Moments of a positive wave function for a linear rotor in an axial field

(a) A linear rotor has H = L² + V with V = −cos²θ, in units of its rotational constant. E₀ is its lowest energy with L_z = 1. Enclose E₀ by the method of Handy and Bessis, with no trial state.
(b) As in (a), with V = −4 cos²θ.
(c) As in (a), with V = −16 cos²θ.

Bounds are rounded outwards (lower ones down, upper ones up). Gaps and percentages come from the rounded numbers as printed.

(a) Writing ψ = f(θ) sin θ e^(iϕ) turns H into −∇² + V on f, where ∇²f = f″ + 3f′ cot θ, with weight sin³θ, and V gains the constant 2. With c = cos θ ∈ [−1, 1] and the constant 2 included, V = 2 − c².

The lowest eigenfunction f is positive, so μₙ = (c²ⁿ, f) are moments of a positive measure; set μ₀ = 1. Moving H onto the test function gives Eμₙ = (Hc²ⁿ, f), which fixes each next moment.

Eμ₀ = 2μ₀ − μ₁ gives μ₁ = 2 − E. As 1 − c² ≥ 0, μ₀ − μ₁ ≥ 0, that is E ≥ 1. As c² ≥ 0, μ₁ ≥ 0, that is E ≤ 2.

Eμ₁ = −2μ₀ + 12μ₁ − μ₂ gives μ₂ = E² − 14E + 22. As c²(1 − c²) ≥ 0, μ₁ − μ₂ ≥ 0, that is −E² + 13E − 20 ≥ 0. Its real zeros are near 1.78301 and 11.2. It is negative on [1, 1.783], so E₀ > 1.783. By Cauchy–Schwarz, μ₀μ₂ − μ₁² ≥ 0, that is E ≤ 1.8.

Eμ₂ = −12μ₁ + 30μ₂ − μ₃ gives μ₃ = −E³ + 44E² − 430E + 636. By Cauchy–Schwarz with weight 1 − c², (μ₀ − μ₁)(μ₂ − μ₃) − (μ₁ − μ₂)² ≥ 0, that is −9E³ + 125E² − 255E + 107 ≥ 0. Its real zeros are near 0.575, 1.795222 and 11.5. It is negative on [1.783, 1.7952], so E₀ > 1.7952. By Cauchy–Schwarz with weight c², μ₁μ₃ − μ₂² ≥ 0, that is −9E³ + 139E² − 440E + 394 ≥ 0. Its real zeros are near 1.795346, 2.11 and 11.5. It is negative on [1.7954, 1.8], so E₀ < 1.7954.

So 1.795200 ≤ E₀ ≤ 1.795400, a gap of 0.0071% of the height above the bottom of the well (2.80). Numerically (uncertified) E₀ ≈ 1.7953046. On the same scale the lower bounds 1.000000, 1.783000 and 1.795200 miss it by 28%, 0.44% and 0.0037%, and the upper bounds 2.000000, 1.800000 and 1.795400 by 7.3%, 0.17% and 0.0034%.

(b) With c = cos θ ∈ [−1, 1] and the constant 2 included, V = 2 − 4c².

Eμ₀ = 2μ₀ − 4μ₁ gives μ₁ = (2 − E)/4. As 1 − c² ≥ 0, μ₀ − μ₁ ≥ 0, that is E ≥ −2. As c² ≥ 0, μ₁ ≥ 0, that is E ≤ 2.

Eμ₁ = −2μ₀ + 12μ₁ − 4μ₂ gives μ₂ = (E² − 14E + 16)/16. As c²(1 − c²) ≥ 0, μ₁ − μ₂ ≥ 0, that is −E² + 10E − 8 ≥ 0. Its real zeros are near 0.8769 and 9.12. It is negative on [−2, 0.87], so E₀ > 0.87. By Cauchy–Schwarz, μ₀μ₂ − μ₁² ≥ 0, that is E ≤ 1.2.

Eμ₂ = −12μ₁ + 30μ₂ − 4μ₃ gives μ₃ = (−E³ + 44E² − 388E + 384)/64. By Cauchy–Schwarz with weight 1 − c², (μ₀ − μ₁)(μ₂ − μ₃) − (μ₁ − μ₂)² ≥ 0, that is −9E³ + 68E² + 252E − 352 ≥ 0. Its real zeros are near −3.53, 1.112179 and 9.97. It is negative on [0.87, 1.1121], so E₀ > 1.1121. By Cauchy–Schwarz with weight c², μ₁μ₃ − μ₂² ≥ 0, that is −9E³ + 124E² − 356E + 256 ≥ 0. Its real zeros are near 1.121619, 2.50 and 10.2. It is negative on [1.1217, 1.2], so E₀ < 1.1217.

Eμ₃ = −30μ₂ + 56μ₃ − 4μ₄ gives μ₄ = (E⁴ − 100E³ + 2732E² − 20432E + 19584)/256. By Cauchy–Schwarz with weight c² − c⁴, (μ₁ − μ₂)(μ₃ − μ₄) − (μ₂ − μ₃)² ≥ 0, that is −13E⁵ + 630E⁴ − 9004E³ + 45736E² − 59520E + 20992 ≥ 0. Its real zeros are near 0.592, 1.118452, 8.57, 10.2 and 28.0. It is negative on [1.1121, 1.1184], so E₀ > 1.1184. By Cauchy–Schwarz with weight c⁴, μ₂μ₄ − μ₃² ≥ 0, that is −13E⁵ + 718E⁴ − 12684E³ + 82504E² − 151552E + 82944 ≥ 0. Its real zeros are near 1.118637, 1.37, 10.2, 14.7 and 27.9. It is negative on [1.1187, 1.1217], so E₀ < 1.1187.

So 1.11840 ≤ E₀ ≤ 1.11870, a gap of 0.0059% of the height above the bottom of the well (5.12). Numerically (uncertified) E₀ ≈ 1.118553. On the same scale the lower bounds −2.00000, 0.87000, 1.11210 and 1.11840 miss it by 61%, 4.9%, 0.13% and 0.0030%, and the upper bounds 2.00000, 1.20000, 1.12170 and 1.11870 by 17%, 1.6%, 0.061% and 0.0029%.

(c) With c = cos θ ∈ [−1, 1] and the constant 2 included, V = 2 − 16c².

Eμ₀ = 2μ₀ − 16μ₁ gives μ₁ = (2 − E)/16. As 1 − c² ≥ 0, μ₀ − μ₁ ≥ 0, that is E ≥ −14. As c² ≥ 0, μ₁ ≥ 0, that is E ≤ 2.

Eμ₁ = −2μ₀ + 12μ₁ − 16μ₂ gives μ₂ = (E² − 14E − 8)/256. As c²(1 − c²) ≥ 0, μ₁ − μ₂ ≥ 0, that is −E² − 2E + 40 ≥ 0. Its real zeros are near −7.403 and 5.40. It is negative on [−14, −7.5], so E₀ > −7.5. By Cauchy–Schwarz, μ₀μ₂ − μ₁² ≥ 0, that is E ≤ −1.2.

Eμ₂ = −12μ₁ + 30μ₂ − 16μ₃ gives μ₃ = (−E³ + 44E² − 220E − 624)/4096. By Cauchy–Schwarz with weight 1 − c², (μ₀ − μ₁)(μ₂ − μ₃) − (μ₁ − μ₂)² ≥ 0, that is −9E³ − 160E² + 300E + 2672 ≥ 0. Its real zeros are near −18.7, −3.5438 and 4.48. It is negative on [−7.5, −3.55], so E₀ > −3.55. By Cauchy–Schwarz with weight c², μ₁μ₃ − μ₂² ≥ 0, that is −9E³ + 64E² − 20E − 656 ≥ 0. Its real zero is near −2.6245. It is negative on [−2.62, −1.2], so E₀ < −2.62.

Eμ₃ = −30μ₂ + 56μ₃ − 16μ₄ gives μ₄ = (E⁴ − 100E³ + 2204E² − 4976E − 31104)/65536. By Cauchy–Schwarz with weight c² − c⁴, (μ₁ − μ₂)(μ₃ − μ₄) − (μ₂ − μ₃)² ≥ 0, that is −13E⁵ + 258E⁴ + 1844E³ − 28136E² + 9984E + 299392 ≥ 0. Its real zeros are near −10.8, −2.95098, 4.94, 6.66 and 22.0. It is negative on [−3.55, −2.951], so E₀ > −2.951. By Cauchy–Schwarz with weight c⁴, μ₂μ₄ − μ₃² ≥ 0, that is −13E⁵ + 610E⁴ − 8460E³ + 13720E² + 100352E − 70272 ≥ 0. Its real zeros are near −2.87544, 0.664 and 5.39. It is negative on [−2.875, −2.62], so E₀ < −2.875.

Eμ₄ = −56μ₃ + 90μ₄ − 16μ₅ gives μ₅ = (−E⁵ + 190E⁴ − 10308E³ + 163912E² − 219616E − 2240256)/1048576. As c⁸(1 − c²) ≥ 0, μ₄ − μ₅ ≥ 0, that is E⁵ − 174E⁴ + 8708E³ − 128648E² + 140000E + 1742592 ≥ 0. Its real zeros are near −2.92637, 5.36, 22.4, 50.2 and 99.0. It is negative on [−2.951, −2.927], so E₀ > −2.927. As c⁶(1 − c²)² ≥ 0, μ₃ − 2μ₄ + μ₅ ≥ 0, that is −E⁵ + 158E⁴ − 7364E³ + 104648E² − 116704E − 1404672 ≥ 0. Its real zeros are near −2.89476, 5.43, 22.2, 46.3 and 86.9. It is negative on [−2.894, −2.875], so E₀ < −2.894.

So −2.927 ≤ E₀ ≤ −2.894, a gap of 0.25% of the height above the bottom of the well (13.1). Numerically (uncertified) E₀ ≈ −2.9092. On the same scale the lower bounds −14.000, −7.500, −3.550, −2.951 and −2.927 miss it by 85%, 35%, 4.9%, 0.32% and 0.14%, and the upper bounds 2.000, −1.200, −2.620, −2.875 and −2.894 by 37%, 13%, 2.2%, 0.26% and 0.12%.